Stability against breakup of charges (+1, +2, −1, −1, −1) of masses (5, 1.5, 1.5, 1, 1) in a plane

Five point charges move in a continuous plane, with H = Σ pᵢ²/2mᵢ + Σᵢ<ⱼ qᵢqⱼ/rᵢⱼ and ħ = 1. Particles 1 to 5 have charges +1, +2, −1, −1, −1 and masses 5, 1.5, 1.5, 1, 1. E is the bottom of the spectrum, at zero total momentum, with identical particles symmetric in space. Labels such as 13 name groups of particles. Is there a bound state, and by how much?

All bounds are rounded outwards (lower ones down, upper ones up), with T and the required −V rounded up. Percentages come from the printed numbers and, except the first trial function's, are rounded down.

By the HVZ theorem the continuum starts at the lowest breakup into two fragments. A trial energy proves binding only against lower bounds on those. A fragment with no attraction counts as 0, and a pair with attraction −g/r and ν = 1/mᵢ + 1/mⱼ has −2g²/ν. Triples are bounded below by a verified local energy (Barta) or by their pairs, and quadruples by a splitting into triples. Upper bounds come from Gaussians or from their own breakups. Rounded outwards:
13: g = 1, ν = 13/15, energy [−2.3077, −2.3076]
14, 15: g = 1, ν = 1.2, energy [−1.6667, −1.6666]
23: g = 2, ν = 4/3, energy −6
24, 25: g = 2, ν = 5/3, energy −4.8
123: [−6.0106, −6.0000], not shown to be below its pair 23
124, 125: [−4.8072, −4.8000], not shown to be below its pair 24
134, 135: [−2.3547, −2.3401], at least 1.4% below its pair 13
145: [−1.8700, −1.8573], at least 11% below its pair 14
234, 235: [−8.1890, −8.1525], at least 35% below its pair 23
245: [−7.1999, −7.1738], at least 49% below its pair 24
1234, 1235: [−9.4826, −8.5252]
1245: [−8.2808, −7.5029]
1345: [−2.8276, −2.3401]
2345: [−9.0998, −8.5706]

The breakups, up to symmetry, are:
fragments | their charges | energy
234 + 15 | 0, 0 | [−9.8557, −9.8191]
245 + 13 | 0, 0 | [−9.5076, −9.4814]
2345 + 1 | −1, +1 | [−9.0998, −8.5706]
1234 + 5 | +1, −1 | [−9.4826, −8.5252]
145 + 23 | −1, +1 | [−7.8700, −7.8573]
1245 + 3 | +1, −1 | [−8.2808, −7.5029]
134 + 25 | −1, +1 | [−7.1547, −7.1401]
123 + 45 | +2, −2 | [−6.0106, −6.0000]
124 + 35 | +2, −2 | [−4.8072, −4.8000]
1345 + 2 | −2, +2 | [−2.8276, −2.3401]
345 + 12 | −3, +3 | 0
The lowest is 234 + 15.

A first trial function is exp(−Σ aᵢⱼrᵢⱼ²), with a₁₃ = 2.1, a₁₄ = a₁₅ = 0.010, a₂₃ = 0.024, a₂₄ = a₂₅ = 1.5 and the rest zero. Its kinetic energy is Σaν ≈ (2.1 × 13/15 + 2 × 0.010 × 1.2 + 0.024 × 4/3 + 2 × 1.5 × 5/3) ≈ 6.88. Each ⟨1/r⟩ is √(2π/Ω), where Ω is the pair's resistance in a network of conductances aᵢⱼ: Ω₁₂ = 22.94, Ω₁₃ = 0.4737, Ω₁₄ = Ω₁₅ = 23.30, Ω₂₃ = 22.89, Ω₂₄ = Ω₂₅ = 0.6633, Ω₃₄ = Ω₃₅ = 23.26, Ω₄₅ = 1.325. The potential energy is 2 × 0.5234 − 3.642 − 2 × 0.5193 − 2 × 0.5239 − 4 × 3.078 + 2 × 0.5197 + 2.178 ≈ −13.78. The total, about −6.90, is 30% short of −9.8557.

Sums of such Gaussians, symmetrized and with every aᵢⱼ locally optimized as a random search adds terms, under a growing cap on their widths, give in ball arithmetic the upper bounds U. Margins are relative, and rounded down.
Gaussians | U | margin below −9.8557 | below −9.8191 (no proof) | seconds
1 | −7.74 | −21.5% | −21.2% | 0.09
4 | −9.17 | −6.96% | −6.62% | 0.4
12 | −10.41 | 5.62% | 6.01% | 1
35 | −10.7486 | 9.05% | 9.46% | 2.3
100 | −10.8235 | 9.81% | 10.2% | 6.6
300 | −10.8372 | 9.95% | 10.3% | 33

U first passes −9.8557 with 12 Gaussians. The system is bound, by at least 0.981. A separate splitting of H into triples gives E ≥ −14.015, so the binding energy is at most 4.20.

In the last trial state (⟨1/r⟩ is rounded so as to raise the energy, and ⟨r⟩ is uncertified):
pairs | qᵢqⱼ | ⟨1/r⟩ | ⟨r⟩ | ⟨r⟩ of the pair alone
12 | +2 | 2.0089 | 0.700 | –
13 | −1 | 3.0643 | 0.625 | 0.433
14, 15 | −1 | 2.7428 | 0.678 | 0.600
23 | −2 | 4.7855 | 0.448 | 0.333
24, 25 | −2 | 3.5183 | 0.597 | 0.417
34, 35 | +1 | 2.2663 | 0.721 | –
45 | +1 | 1.9701 | 0.821 | –
Its potential energy is thus V ≤ −21.673, and its kinetic energy is found to be T ≤ 2.4920/m₁ + 5.5169/m₂ + 3.7479/m₃ + 2.0812/m₄ + 2.0812/m₅. For other masses the same state, best dilated, gives E ≤ −V²/(4T). That proves binding if it's below each breakup whose fragments don't have opposite charges, since a 1/r tail binds any that do. For a fragment of three or more, lighter particles keep the lower bound, and ones f times as heavy at worst multiply it by f. For example:
change | T | E ≤ | those breakups ≥ | verdict
m₁ × 0.8 | 10.962 | −10.712 | −9.789 (14 + 235) | bound
m₁ × 1.25 | 10.738 | −10.935 | −9.914 (14 + 235) | bound
m₂ × 0.8 | 11.757 | −9.988 | −9.856 (14 + 235) | bound
m₂ × 1.25 | 10.102 | −11.624 | −11.903 (14 + 235) | undecided
m₃ × 0.8 | 11.462 | −10.245 | −9.856 (14 + 235) | bound
m₃ × 1.25 | 10.338 | −11.359 | −11.903 (14 + 235) | undecided
m₄ × 0.8 | 11.358 | −10.338 | −9.856 (15 + 234) | bound
m₄ × 1.25 | 10.422 | −11.267 | −11.903 (15 + 234) | undecided
m₄ and m₅ × 0.8 | 11.878 | −9.886 | −9.569 (14 + 235) | bound
m₄ and m₅ × 1.25 | 10.005 | −11.737 | −12.237 (14 + 235) | undecided
At the original masses it's enough that −V ≥ 20.671 > √(4 × 10.838 × 9.8557). The repulsions add up to at most 10.53 and can only raise thresholds, so they could all be 9.5% stronger.